One electron on the bare nuclei of phosphorus trichloride

The 4 nuclei of Cl₃P are fixed by this idealized Z-matrix, in bohr and degrees:
Cl1
P2 Cl1 3.97
Cl3 P2 3.97 Cl1 98.1
Cl4 P2 3.97 Cl1 98.1 Cl3 99
One nonrelativistic electron in ℝ³ has H = −½Δ − Σ Zᵢ/rᵢ in atomic units. We enclose the deepest levels of this ion, Cl₃P⁶⁵⁺.

Bounds are rounded outwards (lower ones down, upper ones up). Percentages come from the printed numbers.

Near a nucleus Z, the other 3 attract by Φ + U₁ + U₂ + …, where the multipole Uₗ has the angular mean square (Mₗrˡ)²/(2l+1), so M₁ is the field. Its 1s level should be near e = −Z²/2 − Φ. Distances are shown rounded, but all sums use them unrounded.
Cl1: Φ = 15/3.97 + 2×17/5.997 ≈ 9.448, so e ≈ −153.948. The fields, 0.95 from P2, 0.47 from Cl3 and 0.47 from Cl4, combine to M₁ = 1.71; M₂ = 0.309 and M₃ = 0.061.
P2: Φ = 3×17/3.97 ≈ 12.846, so e ≈ −125.346. The fields, 1.1 from Cl1, 1.1 from Cl3 and 1.1 from Cl4, combine to M₁ = 1.59; M₂ = 0.113 and M₃ = 0.140.
Cl3 and Cl4: Φ = 17/5.997 + 15/3.97 + 17/5.98 ≈ 9.457, so e ≈ −153.957. The fields at Cl3, 0.95 from P2, 0.48 from Cl4 and 0.47 from Cl1, combine to M₁ = 1.71; M₂ = 0.309 and M₃ = 0.060.

Cutting space into disjoint balls and their exterior, with Neumann conditions, lowers every level. For a nucleus alone in a ball of radius d, the slopes of hydrogen's regular s and p solutions at Zd give floors, in units of Z²: Cl (d = 0.9) has its first two levels above −0.501×289 and −0.126×289; P (d = 0.9) has its first two levels above −0.501×225 and −0.128×225. In Cl1's ball the others attract by at most Σ Z/(distance − 0.9) ≈ 15/3.07 + 2×17/5.10, which rounds up to 11.6. The exterior's potential is harmonic, so it is lowest on some ball's surface. For each ball, here are that attraction, the floors under its first two levels, and the floor under the potential on its surface.
ball | others | first | second | surface
Cl1, Cl3, Cl4 | 11.6 | −156.4 | −48.1 | −30.5
P2 | 16.7 | −129.5 | −45.5 | −33.4
So at most 4 levels lie under ρ = −48.1, set by Cl1's second level, and the ground energy is at least −156.4, against −2178 for the united atom.

With that count, Temple's lower bound lies about σ²/(−48.1 − e) under the energy of a trial function with variance σ². A plain 1s has σ² ≈ M₁²/Z² + 9M₂²/2Z⁴ + 45M₃²/Z⁶. The factor 1 + Σ Uₗ(1/(lZ²) + r/((l+1)Z)), over l ≤ L, cancels those multipoles and gains about 9M₁²/4Z⁴ + 15M₂²/2Z⁶ + 525M₃²/8Z⁸.
Cl1: σ² ≈ 1.71²/289 + 0.309²/18560 + 0.061²/536390 ≈ 0.010, and with every remainder bounded it is at most 0.011, costing 0.011/106 = 0.00010. Polarizing gains 7.9×10⁻⁵ + 3.0×10⁻⁸ + 3.5×10⁻¹¹, and leaves σ² ≤ 5.9×10⁻⁶, 5.3×10⁻⁸, 4.5×10⁻⁸ for L = 1, 2, 3.
P2: σ² ≈ 1.59²/225 + 0.113²/11250 + 0.140²/253125 ≈ 0.011, and with every remainder bounded it is at most 0.012, costing 0.012/77.2 = 0.00016. Polarizing gains 0.00011 + 8.4×10⁻⁹ + 5.0×10⁻¹⁰, and leaves σ² ≤ 8.9×10⁻⁷, 1.7×10⁻⁷, 9.0×10⁻⁸ for L = 1, 2, 3.
Cl3 and Cl4: σ² ≈ 1.71²/289 + 0.309²/18560 + 0.060²/536390 ≈ 0.010, and with every remainder bounded it is at most 0.011, costing 0.011/106 = 0.00010. Polarizing gains 7.9×10⁻⁵ + 3.0×10⁻⁸ + 3.4×10⁻¹¹, and leaves σ² ≤ 5.8×10⁻⁶, 5.3×10⁻⁸, 4.5×10⁻⁸ for L = 1, 2, 3.

Lehmann's method treats the 4 functions together: if (H−λ)(H−ρ) is negative on the span of m of them, m levels lie between λ and ρ. Terms between sites are bounded by Cauchy–Schwarz. This and Ritz's upper bounds take 0.3 s of interval arithmetic. The table has each level's enclosure without polarization, its widths before rounding as L grows, and the best enclosure.
level | near | L=0 | widths at L=1, 2, 3 | best | width/Φ
1 | Cl3/Cl4 | [−153.957266, −153.957168] | 5×10⁻⁸, 5×10⁻¹⁰, 4×10⁻¹⁰ | [−153.957247691, −153.957247689] | 2×10⁻⁸%
2 | Cl3/Cl4 | [−153.957266, −153.957168] | 5×10⁻⁸, 5×10⁻¹⁰, 4×10⁻¹⁰ | [−153.957247691, −153.957247689] | 2×10⁻⁸%
3 | Cl1 | [−153.947995, −153.947897] | 5×10⁻⁸, 5×10⁻¹⁰, 4×10⁻¹⁰ | [−153.947977103, −153.947977101] | 2×10⁻⁸%
4 | P2 | [−125.34650, −125.34634] | 1×10⁻⁸, 2×10⁻⁹, 1×10⁻⁹ | [−125.346459788, −125.346459786] | 2×10⁻⁸%

Cl3 and Cl4, 5.98 apart, have an element of H − e of at most 3×10⁻¹⁷ between their functions. Levels 1 and 2 aren't resolved, and differ by at most 2.0×10⁻⁹. Only the rounding of the Z-matrix makes Φ differ within {Cl1, Cl3, Cl4}, which symmetry would make equivalent. To more digits P2's e is in [−125.3463477, −125.3463476], so level 4 lies between 0.000112 and 0.000113 below it. The balls' −156.4 was 1.6% too low.